Delsarte–Yudin and Cohn–Woo three-point bounds for 62 particles on the sphere S¹¹ with the softened repulsion 1/(r² + 0.5)³

N = 62 classical particles lie on the unit sphere in ℝ¹², and r is the chord between two. The energy E sums 1/(r² + 0.5)³ over all 1891 pairs, and E₀ is its minimum.

Bounds are rounded outwards (lower ones down, upper ones up). The percentages that pairs and triples leave or close come from the printed bounds.

With t = x·y = 1 − r²/2, a pair has f(t) = 1/(2.5 − 2t)³. The zonal polynomials of S¹¹ are P₁ = t, P₂ = (12t² − 1)/11, P₃ = (14t³ − 3t)/11, P₄ = (224t⁴ − 84t² + 3)/143, … By the addition theorem, each structure factor S_k = 1 + (1/31) Σ_pairs P_k(t) is a sum of squares. For h = Σ c_k P_k,
E = 1922 c₀ − 31 h(1) + Σ_pairs (f − h) + 31 Σ_(k≥1) c_k S_k,
so E₀ ≥ 1922 c₀ − 31 h(1) if h ≤ f and c₁, c₂, … ≥ 0.

Where should h touch f? The uniform moments are ⟨t^j⟩ = 0, 1/12, 0, 1/56, … If S₁ to S_m vanished, a particle's 61 partners would have Σ t^j = 62⟨t^j⟩ − 1 = −1, 25/6, −1, 3/28, … up to j = m. Rule m, the Gauss or Radau quadrature for these sums, puts w partners at each root t of a polynomial. As f's derivatives are nonnegative, its Hermite interpolant there is an h ≤ f. Each has c_k ≥ 0, and proves E₀ ≥ 31 Σ w f. The last column is the rule's own 1 + Σ w P_(m+1)(t), which no real configuration can make negative. All entries are calculated from the unrounded t and w.
m | polynomial | t (w) | f(t) | lower bound | S_(m+1)
1 | 61t + 1 | −0.016 (61) | 0.06155 | 116.3 | −4.5
2 | (t + 1)(360t − 19) | −1 (4.01), 0.053 (56.99) | 0.01097, 0.07284 | 130.0 | −3.8
3 | 294t² + 66t − 19 | −0.390 (19.98), 0.166 (41.02) | 0.02833, 0.09804 | 142.216 | 0.61
At m = 4 the rule needs w = −0.95 at t = −1. Rule 3 has S₅ = 1.7, S₆ = 1.2, S₇ = 0.69, S₈ = 0.96, S₉ = 1.1, and nothing negative up to k = 16, so by duality those degrees add nothing.

For an explicit h of degree 3, round the nodes to −0.4, −0.4, 0.15, 0.15 (doubled where h is tangent). Calculated unrounded and shown to 6 decimals, f's divided differences are
order 0: 0.027826, 0.027826, 0.093914, 0.093914
order 1: 0.050594, 0.12016, 0.25613
order 2: 0.126484, 0.247219
order 3: 0.219518
h = 0.027826 + 0.050594(t + 0.4) + 0.126484(t + 0.4)² + 0.219518(t + 0.4)²(t − 0.15)
= 0.063033 + 0.160561t + 0.26917t² + 0.219518t³
= 0.085464 + 0.207601 P₁ + 0.24674 P₂ + 0.172478 P₃.
Here f − h = (t + 0.4)²(t − 0.15)² f⁽⁴⁾(ξ)/24 ≥ 0, h(1) = 0.71228 and E₀ ≥ 142.18.

Could real particles follow rule 3? Call its shells A, B. The polynomials ℓ_a = Σ ℓ_ak P_k that are 1 on shell a and 0 on the others are 0.298 − 1.7993 P₁, 0.702 + 1.7993 P₁. Sums of their products would be uniform averages, so a pair in shell c, at t, would carry 62 Σ ℓ_ak ℓ_bk P_k(t)/n_k − ℓ_a(1)δ_bc − ℓ_b(1)δ_ac triangles with the other sides a and b, where n_k = 1, 12 counts harmonics. The table uses the unrounded t and ℓ.
ab on c | Gram determinant | count
AA on A | 0.425 | 1.984
AB on A | 0.719 | 16.996
BB on A | 0.772 | 24.025
AA on B | 0.719 | 8.278
AB on B | 0.772 | 11.702
BB on B | 0.927 | 28.318
The counts aren't all integers. About one particle, each of its B partners would see others at azimuthal cosines −0.429 (×11.702), 0.142 (×28.318), so (from the unrounded values) their structure factors on S¹⁰ would start 0, 0, 0.2, 0.89, 1.57, 1.02.

For three distinct particles x, y, z let u = x·y, v = x·z, p = y·z − uv and q = (1 − u²)(1 − v²). The zonal polynomials of the azimuths about x become Q₀ = 1, Q₁ = p, Q₂ = (11p² − q)/10, Q₃ = (13p³ − 3pq)/10, Q₄ = (65p⁴ − 26p²q + q²)/40, Q₅ = (17p⁵ − 10p³q + pq²)/8, … Averaged over triples, M_k[i, j] = 60⟨u^i v^j Q_k⟩ + ⟨u^(i+j) (1 − u²)^k⟩ is positive semidefinite, by the same addition theorem, and the Gram determinant requires q ≥ p². A semidefinite program adds this up to total degree D, and interval arithmetic verifies its bound.
D | moments | nearest shells t (w) with w > 0.06, uncertified | lower bound | seconds
6 | 22 | −0.39 (20), 0.17 (41) | no gain | 0.1
8 | 40 | −0.39 (20), 0.17 (41) | no gain | 0.2
10 | 66 | −0.39 (20), 0.17 (41) | no gain | 0.4
12 | 101 | −0.39 (20), 0.17 (41) | no gain | 1.1

The best of 1000 numerical descents has, numerically, 7 kinds of site, with t from −0.558 to 0.272. Its verified energy gives 142.216 ≤ E₀ ≤ 143.105. Random positions average 181.50, so the correlation energy (the amount that the upper bound saves) is 38.40. Pairs alone leave 2.3% of the correlation energy. Triples close 0% of that at D = 6, 0% at D = 8, 0% at D = 10 and 0% at D = 12, leaving 2.3%.